Boundary terms in a cluster bound for the t–J model on a two-dimensional net with four-rings and four sites per cell at n = 1/4

Spin-½ electrons move on an infinite two-dimensional lattice with sites A, B, C and D in each cell, and the operators c are projected so that no site is doubly occupied. Each cell's bonds, with the far end's cell offset in brackets, are of three types:
  α: A–B, C–B(1,0)
  β: A–D, C–D(0,1)
  γ: B–C, A–B(1,0), B–A(0,1), C–B(1,1)
Coordination numbers are 4 for A and C, 6 for B, and 2 for D.

  H = Σ_bonds [−t T_ij + J(S_i·S_j − (1/4) n_i n_j)],

with T_ij = Σ_σ (c†_iσ c_jσ + h.c.), n_i = n_i↑ + n_i↓ and S_i the spin at i. Here t = 1 and J = 0.5. There are n = 1/4 electrons per site, or 1 per cell, and e is the ground-state energy per site.

Take the cluster A00 B00 C00 A01 D01 B10 A11 B11, with sites numbered 1 to 8 in that order. Sites are named by position, so B10 is site B of cell (1,0). Which equalities between the means of equivalent operators raise its lower bound on e most, starting from equal weights?

Bounds are rounded outwards (lower ones down, upper ones up). Gaps and percentages come from the printed numbers.

Averaging a ground state over the lattice's symmetries keeps its energy and gives equivalent terms equal means. The equivalent sites are A ~ C. So if a cluster operator h has the same total coefficient, for each type of term, as one cell of H − μ Σ n_i, then 4e − μ = ⟨h⟩, which is at least the lowest level λ of h over all sectors of particle number and Sᶻ. Each bound has its own best μ, and a cluster's means refer to a mixture of the lowest states of h with the right density. The cluster has the bonds α 12 36 78, β 35 45, γ 16 23 24 38 48 67. Equal weights give
  h = −(2/3)(T_12 + T_16 + T_23 + T_24 + T_36 + T_38 + T_48 + T_67 + T_78) − (T_35 + T_45) + (1/3)(S_1·S_2 + S_1·S_6 + S_2·S_3 + S_2·S_4 + S_3·S_6 + S_3·S_8 + S_4·S_8 + S_6·S_7 + S_7·S_8) − (1/12)(n_1 n_2 + n_1 n_6 + n_2 n_3 + n_2 n_4 + n_3 n_6 + n_3 n_8 + n_4 n_8 + n_6 n_7 + n_7 n_8) + 0.5(S_3·S_5 + S_4·S_5) − 0.125(n_3 n_5 + n_4 n_5) − μ[0.5(n_1 + n_3 + n_4 + n_7) + (1/3)(n_2 + n_6 + n_8) + n_5],
and e ≥ −0.9433 at μ ≈ −1.29. The largest sector has 560 states. Some of the means that should agree are (uncertified)
  T_12 0.374, T_36 0.488;
  S_1·S_2 −0.010, S_3·S_6 −0.038;
  n_1 n_2 0.022, n_3 n_6 0.071;
  T_16 0.412, T_23 0.524, T_24 0.508;
  S_1·S_6 −0.011, S_2·S_3 −0.050, S_2·S_4 −0.033;
  n_1 n_6 0.016, n_2 n_3 0.067, n_2 n_4 0.048;
  n_1 0.165, n_3 0.367, n_4 0.317.

Upper bounds come from trial states. Uncorrelated sites, filled at random, have energy −1/64. A Fermi sea with one fixed spin direction on each site (a net spin of 0.12 per site) gives e ≤ −0.6522. Separate strips holding 11/12 of the bonds, in matrix-product states of bond dimension 120, give e ≤ −0.7001. A gap is the distance from a lower bound to −0.7001, relative to the energy −1/64 + 0.7001 ≈ 0.6845 gained over the uncorrelated sites.

If operators F and G are equivalent in the lattice, a multiple of F − G may be added to h, and the best one forces ⟨F⟩ = ⟨G⟩. Below, operators are averaged over the permutations generated by (1 7)(2 8). We write S_ij = ½ c†_i σ c_j + h.c. (σ being the Pauli matrices). For the five types of operator whose means disagree most, among simple ones on up to three orbitals, imposing just the most violated relation gives
  n_3 − n_1, with mean 0.202: e ≥ −0.9258;
  T_36 − T_12, with mean 0.114: e ≥ −0.9399;
  T_23 − T_16, with mean 0.112: e ≥ −0.9390;
  n_3 T_26 − n_1 T_26, with mean 0.082: e ≥ −0.9310;
  S_1·S_26 − S_3·S_26, with mean 0.060: e ≥ −0.9309.
Each step below makes such trials and keeps the best, reoptimizing all coefficients. An arrow is a translation, and ~ another symmetry.
step | F | G | their sites | ⟨F⟩, ⟨G⟩ before | both after | lower bound | its rise as a share of the starting gap
1 | n_3 | n_1 | C00 ~ A00 | 0.367, 0.165 | 0.246 | −0.9258 | 7.2%
2 | n_3 T_26 | n_1 T_26 | C00 B00 B10 ~ A00 B00 B10 | 0.071, 0.045 | 0.058 | −0.9235 | 0.9%
3 | T_45 | T_35 | A01 D01 ~ C00 D01 | 0.414, 0.343 | 0.368 | −0.9214 | 0.9%
4 | S_1·S_36 | S_3·S_12 | A00 C00 B10 ~ C00 A00 B00 | −0.053, −0.062 | −0.059 | −0.9208 | 0.2%
5 | T_16 | T_23 | A00 B10 ~ B00 C00 | 0.504, 0.464 | 0.466 | −0.9203 | 0.2%
6 | n_6 T_13 | n_2 T_13 | B10 A00 C00 ~ B00 A00 C00 | 0.072, 0.063 | 0.067 | −0.9198 | 0.2%
7 | T_24 | T_23 | B00 A01 ~ B00 C00 | 0.483, 0.467 | 0.473 | −0.9196 | 0.1%
8 | S_2·S_48 | S_2·S_38 | B00 A01 B11 ~ B00 C00 B11 | −0.071, −0.076 | −0.073 | −0.9194 | 0.1%
9 | S_3·S_45 | S_4·S_35 | C00 A01 D01 ~ A01 C00 D01 | −0.040, −0.045 | −0.041 | −0.9192 | 0.1%
10 | S_1·S_26 | S_3·S_26 | A00 B00 B10 ~ C00 B00 B10 | −0.052, −0.055 | −0.054 | −0.9190 | 0.1%
11 | T_12 | T_36 | A00 B00 ~ C00 B10 | 0.476, 0.464 | 0.472 | −0.9188 | 0.1%
12 | n_6 T_12 | n_2 T_36 | B10 A00 B00 ~ B00 C00 B10 | 0.107, 0.104 | 0.104 | −0.9187 | 0.04%

Steps 2, 4, 6, 8, 9, 10 and 12 bring in operators that h did not contain. Rounded to three decimals, the final certificate, at μ = −1.341, adds to h
  0.72(n_3 − n_1) − 0.323(n_3 T_26 − n_1 T_26) + 0.366(T_45 − T_35) + 1.123(S_1·S_36 − S_3·S_12) + 0.143(T_16 − T_23) + 0.179(n_6 T_13 − n_2 T_13) + 0.017(T_24 − T_23) + 0.558(S_2·S_48 − S_2·S_38) + 0.317(S_3·S_45 − S_4·S_35) + 0.944(S_1·S_26 − S_3·S_26) + 0.117(T_12 − T_36) + 0.316(n_6 T_12 − n_2 T_36).
With 0, 1, 2, … electrons the lowest levels are about 0.00, −1.41, −2.333, −2.334, −2.334, −1.85, −1.01, 0.28, 2.72. The proved minimum gives e ≥ [−2.3336 − 1.341]/4 ≥ −0.9187.

Optimizing the weights of H's terms imposes 15 relations and gives −0.9189. Whole families add to that:
family | more relations | lower bound | share of that gap closed
+ S_k·S_ij | 13 | −0.9183 | 0.3%
+ n_k T_ij | 13 | −0.9183 | 0.3%
+ n_k S_i·S_j | 13 | −0.9185 | 0.2%
+ n_k n_i n_j | 4 | −0.9187 | 0.1%
+ the families on up to three orbitals together | 43 | −0.9176 | 0.6%
The single families' largest mismatches at the optimized weights are S_1·S_26 −0.042 against S_3·S_26 −0.056; n_3 T_26 0.070 against n_1 T_26 0.057; n_6 S_2·S_3 −0.001 against n_2 S_1·S_6 −0.003; n_1 n_2 n_6 0.006 against n_2 n_3 n_6 0.003.
The last row took 0.9 s from a warm start, and the twelve chosen relations reach 96% of its gain over their starting point.

The gap 0.2175 of the best bound splits among the terms of H by the difference of their uncertified means:
term | coefficient per site | mean in the bound | in the best trial state | part of the gap
T_ij on α bonds | −0.5 | 0.467 | 0.230 | 0.119
S_i·S_j on α bonds | 0.25 | −0.027 | −0.012 | 0.004
T_ij on β bonds | −0.5 | 0.369 | 0.351 | 0.009
T_ij on γ bonds | −1 | 0.467 | 0.382 | 0.085
S_i·S_j on γ bonds | 0.5 | −0.028 | −0.020 | 0.004
Four smaller terms, not listed, make up −0.003.

Result: −0.9176 ≤ e ≤ −0.7001, a gap of 32%. The lower bound comes from adding the families on up to three orbitals together, by a separate certificate that is not shown. The best mean-field energy found, −0.6522, is too high by 0.0479 to 0.2654.